Temple and Schur bounds for Ni₅ as a 5-site fragment of the triangular lattice

All 5 sites are Ni²⁺ (s = 1). H = Σ J Sᵢ·Sⱼ over 5 bonds (model values, cm⁻¹):
J = 12 on 1–4, 4–5
J = 8 on 1–3, 2–5, 3–4
Bound E(S), the lowest energy of total spin S, and find the ground state's spin.

Bounds are rounded outwards (lower ones down, upper ones up), and the squared elements w and the terms of Schur's sum are rounded up. Errors and differences come from the printed numbers.

With S(…) summing spins, H is H₀ = 8 S₁·S₃ + 12 S(1,3,5)·S₄ plus V = 8 S₂·S₅ − 4 S₃·S₄. If S(1,3), S(1,3,5) and S(1,3,4,5) have spins a, b and c, H₀ has Kambe's levels ε = 4 a(a+1) − 6 b(b+1) + 6 c(c+1) − 28. Piece by piece,
  8 S₂·S₅ ≥ −8×1×(1 + 1) = −16
  −4 S₃·S₄ ≥ −4×1×1 = −4
So V ≥ −16 − 4 = −20.

By Weyl, a sector's nth level is at least its nth ε − 20; ρ is this bound for n = 2. Its first Kambe state has ⟨H⟩ = η ≥ E, where each bond of V adds J × projection factors × the dot product of the groups it joins. V's squared elements w to other states follow from 6j symbols, and only nonzero ones are listed. Temple gives E ≥ η − Σw/(ρ − η) if η < ρ. The Schur complement gives E ≥ L if L < ρ and Σ w/(ε − 20 − L) ≤ η − L.

S = 0, 6 multiplets: (a, b, c) = (1, 2, 1) at ε = −44, (0, 1, 1) at −28, (2, 2, 1) at −28, (1, 1, 1) at −20, …
  η = −44 + 8×(3/4)×(−2) − 4×(1/4)×(−3) = −53, and ρ = −48.
  To (0, 1, 1) at −28: w = 4²×5/9 < 8.889
  To (2, 2, 1) at −28: w = 4²×3/16 = 3
  To (1, 1, 1) at −20: w = (2×8 − 4)²×5/48 = 15
  To (2, 1, 1) at −4: w = 4²×1/144 < 0.1112
  Temple: E ≥ −53 − 27.0002/5 ≥ −58.401.
  Schur: L = −55.545 works, as 8.889/7.545 + 3/7.545 + 15/15.545 + 0.1112/31.545 ≤ 1.1782 + 0.3977 + 0.965 + 0.0036 = 2.5445 ≤ 2.545.

S = 1, 15 multiplets: (a, b, c) = (1, 2, 1) at ε = −44, (0, 1, 0) at −40, (2, 3, 2) at −40, (1, 1, 0) at −32, …
  η = −44 + 8×(3/4)×(−1) − 4×(1/4)×(−3) = −47, and ρ = −60.
  To (1, 1, 0) at −32: w = 8²×5/9 < 35.56
  To (0, 1, 1) at −28: w = 4²×5/9 < 8.889
  To (2, 2, 1) at −28: w = 4²×3/16 = 3
  To (1, 1, 1) at −20: w = (8 − 4)²×5/48 < 1.667
  To (1, 2, 2) at −20: w = 8²×3/16 = 12
  To (2, 1, 1) at −4: w = 4²×1/144 < 0.1112
  To (1, 1, 2) at 4: w = 8²×1/144 < 0.4445
  Temple fails, as η ≥ ρ.
  Schur: L = −60.001 works, as 35.56/8.001 + 8.889/12.001 + 3/12.001 + 1.667/20.001 + 12/20.001 + 0.1112/36.001 + 0.4445/44.001 ≤ 4.4445 + 0.7407 + 0.25 + 0.0834 + 0.6 + 0.0031 + 0.0102 = 6.1319 ≤ 13.001. Only L < ρ stops L from rising, although V doesn't couple the first state to the second.

S = 2, 15 multiplets: (a, b, c) = (1, 2, 1) at ε = −44, (2, 3, 2) at −40, (0, 1, 1) at −28, (2, 2, 1) at −28, …
  η = −44 + 8×(3/4) − 4×(1/4)×(−3) = −35, and ρ = −60.
  To (0, 1, 1) at −28: w = 4²×5/9 < 8.889
  To (2, 2, 1) at −28: w = 4²×3/16 = 3
  To (1, 1, 1) at −20: w = (8 + 4)²×5/48 = 15
  To (1, 2, 2) at −20: w = 8²×27/80 = 21.6
  To (2, 1, 1) at −4: w = 4²×1/144 < 0.1112
  To (1, 1, 2) at 4: w = 8²×1/80 = 0.8
  Temple fails, as η ≥ ρ.
  Schur: L = −60.001 works, as 8.889/12.001 + 3/12.001 + 15/20.001 + 21.6/20.001 + 0.1112/36.001 + 0.8/44.001 ≤ 0.7407 + 0.25 + 0.75 + 1.08 + 0.0031 + 0.0182 = 2.842 ≤ 25.001. Only L < ρ stops L from rising, although V doesn't couple the first state to the second.

S = 3, 10 multiplets: (a, b, c) = (2, 3, 2) at ε = −40, (1, 2, 2) at −20, (0, 1, 2) at −4, (2, 2, 2) at −4, …
  η = −40 + 8×(4/9)×2 − 4×(1/3)×(−4) = −248/9, between −27.5556 and −27.5555, and ρ = −40.
  To (1, 2, 2) at −20: w = 4²×7/15 < 7.467
  To (2, 2, 2) at −4: w = (2×8 + 3×4)²×7/405 < 13.56
  To (2, 3, 3) at −4: w = 8²×80/567 < 9.03
  To (2, 2, 3) at 32: w = 8²×8/2835 < 0.1806
  Temple fails, as η ≥ ρ.
  Schur: L = −40.638 works, as 7.467/0.638 + 13.56/16.638 + 9.03/16.638 + 0.1806/52.638 ≤ 11.7038 + 0.8151 + 0.5428 + 0.0035 = 13.0652 ≤ 13.0824.

Diagonalization certifies −53.9853 ≤ E(0) ≤ −53.9852. Errors from that upper end, relative to η − E ≈ −53 + 53.9852 = 0.9852, with Schur and Ritz keeping the lowest Kambe states exactly:
  Weyl: ≥ −64 (1017%)
  Temple: ≥ −58.401 (448%)
  1 state: ≥ −55.545 (158%), ≤ −53 (100%)
  3 states: ≥ −54.417 (44%), ≤ −53.617 (37%)
  5 states: ≥ −53.9941 (0.90%), ≤ −53.9758 (0.95%)
Second-order perturbation theory, −53 − 8.889/16 − 3/16 − 15/24 − 0.1112/40 ≈ −54.371, is too low by 39% of η − E.

For other spins Weyl gives E(4) ≥ −24 from (2, 3, 3), E(5) ≥ 24 from (2, 3, 4). That leaves S = 0, 1 and 2 open. With every sector diagonalized, E(0) ≤ −53.9852 and any other spin has E ≥ −51.7606, so 0 is lowest, by at least 2.2246 cm⁻¹.